Weighted clusters for the spin-1 bilinear-biquadratic model on the diamond lattice, b = 0.2

Spins 1 sit on the infinite diamond lattice. Its 3D cell has two sites (A1, A2), and A2(1,0,0) is A2 shifted by (1,0,0) cells. Each cell's four bonds are equivalent, with J = 1: A1–A2, A1–A2(1,0,0), A1–A2(0,1,0), A1–A2(0,0,−1).
H = Σ J [Sᵢ·Sⱼ + b (Sᵢ·Sⱼ)²] counts each bond once, with b = 0.2 and ħ = 1. Bound the ground-state energy per site, e.

Bounds are rounded outwards (lower ones down, upper ones up), and a tiny safety margin can shift even round values. Gaps and percentages come from the printed numbers.

Let c be the mean of ⟨S·S⟩ over the bonds and q that of ⟨(S·S)²⟩ over the bonds. Then e = 2c + 0.4 q. One bond has S·S = −2, −1, 1 at total spin 0, 1, 2, with levels −1.2, −0.8, 1.2. Term by term, e ≥ −2 × 1.2 = −2.4000.

Any state bounds e from above. These repeat a unit along the given cell vectors, perhaps with commuting or disjoint gates on top, so that interval arithmetic can evaluate them on the infinite lattice.
optimized unit | repeated by | e ≤
two unentangled spins | (1,0,0) (0,1,0) (0,0,1) | −1.2 + 10⁻⁶
one 10-site cluster | (1,0,2) (1,−1,−1) (0,2,1) | −1.3262
one 10-site cluster joined by two 3-site and two 2-site gates | (1,0,2) (1,−1,−1) (0,2,1) | −1.4021

For Anderson's cluster bound, spread one cell's total couplings, 4 for c and 0.8 for q, over the matching terms in a cluster, to make an operator W. Averaged over its symmetry copies, ⟨W⟩ = 2e in the ground state, so e ≥ λ/2 for its lowest eigenvalue λ. The weights can be tuned, and other terms added with weights that cancel over equivalent places, since neither changes that average. These are five of 12 clusters tried with tuned weights, each the best trade-off of bound and simplicity in its size range, except IV, picked as a weaker contrast:
I, A1 with its four neighbours: A1, A2, A2(1,0,0), A2(0,1,0), A2(0,0,−1)
II, a hexagon: A1, A2, A1(−1,0,0), A2(−1,1,0), A1(−1,1,0), A2(0,1,0)
III, a bond with its six neighbours: A1, A2, A1(−1,0,0), A1(0,−1,0), A1(0,0,1), A2(1,0,0), A2(0,1,0), A2(0,0,−1)
IV, a hexagon with two of its twelve neighbours: A1, A2, A1(−1,0,0), A2(−1,1,0), A1(−1,1,0), A2(0,1,0), A1(0,1,1), A1(−1,1,1)
V, A1 with three of its four neighbours and six further sites: A1, A2(1,0,0), A2(0,1,0), A2(0,0,−1), A1(1,0,0), A1(0,1,0), A1(0,0,−1), A2(1,1,0), A2(1,0,−1), A2(0,1,−1)

The table has certified lower bounds on e, with the number of free weights in brackets. The gap is from a row's best bound to the best trial state's energy, relative to 1.9354, that state's depth below the infinite-temperature energy 8/15.
cluster | sites | bonds | equal weights | tuned weights | added pair terms | added four-site terms | gap | seconds
I | 5 | 4 | −1.6001 | none free | none free | none free | 10% | <0.1
II | 6 | 6 | −1.9115 | none free | none free | none free | 26% | <0.1
III | 8 | 7 | −1.6189 | −1.5977 (2) | −1.5952 (4) | −1.5950 (6) | 10% | 0.5
IV | 8 | 8 | −1.7213 | −1.6903 (6) | −1.6218 (24) | −1.6182 (101) | 11% | 4
V | 10 | 12 | −1.6596 | none free | −1.6160 (2) | not run | 11% | 4
On III, tuned weights close 9.8% of the gap from −1.6189, added pair terms 1.2% and added four-site terms 0.092%. The 5 sites of I beat the 6 of II by 0.3114.

Number the sites of I from 1 to 5. Equal weights put 1 for c on 1–2, 1–3, 1–4, 1–5; 0.2 for q on 1–2, 1–3, 1–4, 1–5. For total Sᶻ = 1, 2, 3, 4, 5, W's lowest levels are −3.2000, −3.2000, −3.2000, −0.2000, 4.8000, and no other sector goes below the least of them. Interval Cholesky factorization proves W ≥ −3.2001, so e ≥ −1.6001.

The best lower bound is the table's entry for III with added four-site terms, whose certificate isn't printed. So −1.5950 ≤ e ≤ −1.4021, which is 0.2021 to 0.3950 below the unentangled state's −1.2. Diagonalizing 12 sites with periods (1,1,1) (1,−1,−1) (1,−2,1) gives an uncertified −1.5434.
uncertified mean | optimum of cluster III | best trial state | difference × coefficient in e
c | −1.2446 | −1.1207 | 0.2478
q | 2.2355 | 2.0983 | −0.0549
The last column adds up to 0.1929, which is cluster III's gap.

Retuning cluster III, without added terms, at other values of b gives these bounds, beside its uncertified means:
b | e ≥ | c | q
−0.4 | −4.3620 | −1.24 | 2.36
−0.2 | −3.4237 | −1.25 | 2.33
0 | −2.5001 | −1.25 | 2.29
0.4 | −0.7262 | −1.21 | 2.13
0.6 | 0.0432 | −0.83 | 1.41
1 | 1.0260 | −0.62 | 1.13
Used as a trial state at another b, the original ground state has energy e + (2q)(b − 0.2), which can't be below that row's bound. Since e ≤ −1.4021, b = 0.6 gives q ≥ (0.0432 + 1.4021)/0.8 ≥ 1.806 and b = −0.4 gives q ≤ (−4.3620 + 1.4021)/(−1.2) ≤ 2.467.